Free energy of a spin-1 Heisenberg cluster on a ring of 5

Quantum spins a, b, c, d, e of size 1 have H = ΣJ S·S′ = a·b + a·e + b·c + c·d + d·e. With ħ and Boltzmann's constant 1, bound F = −T ln Z at T = 1.

Bounds are rounded outwards (lower ones down, upper ones up), and the gaps between them come from the printed numbers.

There are 3⁵ = 243 states. With X = S(S + 1) = 2, the means mₙ of Hⁿ over them are m₁ = 0, m₂ = ΣJ²XX′/3 = (5×2²)/3 = 20/3 and, with no triangles, m₃ = −ΣJ³XX′/6 = −(5×2²)/6 = −10/3. Exact integer traces give the next ones as 1000/9, −3370/27, 69040/27, −379750/81.

Adding angular momenta, b·(a + c) ≥ −3, e·(a + d) ≥ −3 and c·d ≥ −2, so H ≥ −8. Parallel spins give the ceiling 5.

Z/243 is the mean over the spectrum of φ(x) = exp(−x), whose derivatives alternate in sign. A Gauss, Radau or Lobatto rule replaces the spectrum by a few weighted nodes with the same first K moments. It fixes none, one or both of those two ends as nodes, and the others are the roots of an orthogonal polynomial. By Hermite's remainder it overestimates Z if it has a node at −8, and otherwise underestimates it.
K = 2: Radau gives (5/53) φ(−8) + (48/53) φ(5/6) ≈ 281.2 + 0.4, so F ≥ −11.134.
   Radau gives (15/19) φ(−4/3) + (4/19) φ(5) ≈ 2.995 + 0.001, so F ≤ −6.590.
K = 3: Lobatto gives (5/117) φ(−8) + (80/99) φ(−1/2) + (64/429) φ(5) ≈ 127.4 + 1.3 + 0.001, so F ≥ −10.351.
   Gauss, from the roots of 6x² + 3x − 40, gives 0.45181 φ((−3 − √969)/12) + 0.5482 φ((−3 + √969)/12) ≈ 7.765 + 0.053, so F ≤ −7.549.
K = 4: Radau, from the roots of 480x² − 462x − 2615, gives 0.018396 φ(−8) + 0.5590 φ(−1.902) + 0.4226 φ(2.864) ≈ 54.84 + 3.74 + 0.02, so F ≥ −9.564.
   Radau, from the roots of 75x² + 213x − 266, gives 0.27432 φ(−3.7786) + 0.6382 φ(0.9386) + (117/1337) φ(5) ≈ 12.00 + 0.25 + 0.0006, so F ≤ −7.998.
K = 5: Lobatto, from the roots of 4245x² + 6995x − 17586, gives 0.0081866 φ(−8) + 0.3557 φ(−3.020) + 0.5625 φ(1.372) + 0.07361 φ(5) ≈ 24.40 + 7.29 + 0.14 + 0.0005, so F ≥ −8.954.
   Gauss, from the roots of 1053x³ + 762x² − 17169x − 1570, gives 0.1820 φ(−4.374) + 0.5908 φ(−0.09112) + 0.2272 φ(3.741) ≈ 14.44 + 0.65 + 0.01, so F ≤ −8.207.
K = 6: Radau, from the roots of x³ − 0.88463x² − 14.757x + 7.2708, gives 0.0044217 φ(−8) + 0.25442 φ(−3.6726) + 0.5712 φ(0.4863) + 0.1700 φ(4.071) ≈ 13.181 + 10.012 + 0.351 + 0.003, so F ≥ −8.653.
   Radau, from the roots of x³ + 4.2450x² − 6.3041x − 13.980, gives 0.10888 φ(−4.9481) + 0.43042 φ(−1.3657) + 0.40151 φ(2.0688) + 0.059188 φ(5) ≈ 15.34 + 1.69 + 0.05 + 0.0004, so F ≤ −8.330.

Twenty traces took 0.02 s. Gaps are relative to −T ln 243 − F, which is 2.90 at the last row's midpoint, and some odd K are skipped.
K | F ≥ | F ≤ | gap
6 | −8.653 | −8.330 | 11%
7 | −8.472 | −8.369 | 3.6%
8 | −8.422 | −8.387 | 1.2%
9 | −8.3998 | −8.3919 | 0.27%
10 | −8.3961 | −8.3938 | 0.079%
12 | −8.394351 | −8.394253 | 0.0034%
14 | −8.3942797 | −8.3942758 | 0.00013%
15 | −8.39427658 | −8.39427621 | 1.3×10⁻⁵%
For the lower bound at K = 6, the bond-by-bond floor −10 gives −9.008, and the floor −6.54 from a certified diagonalization gives −8.491.

The susceptibility has χT = tr M²e^(−H/T)/Z, with M = ΣSᶻ. The same rules bound that trace, on the spectrum weighted by M², and it is divided by the opposite bound on Z. The mean of M² over all states is ΣX/3 = 10/3, that of M²H is (2/9)ΣJXX′ = 40/9, and higher powers of H give 700/27, 1940/27, 35900/81, 365380/243. With K = 12:
T | F ≥ | F ≤ | χT ≥ | χT ≤
4 | −22.824 | −22.823 | 2.350 | 2.351
2 | −12.649 | −12.648 | 1.649 | 1.650
1 | −8.395 | −8.394 | 0.912 | 0.913
1/2 | −6.96 | −6.93 | 0.39 | 0.44
1/4 | −7.03 | −6.49 | 0.01 | 2.40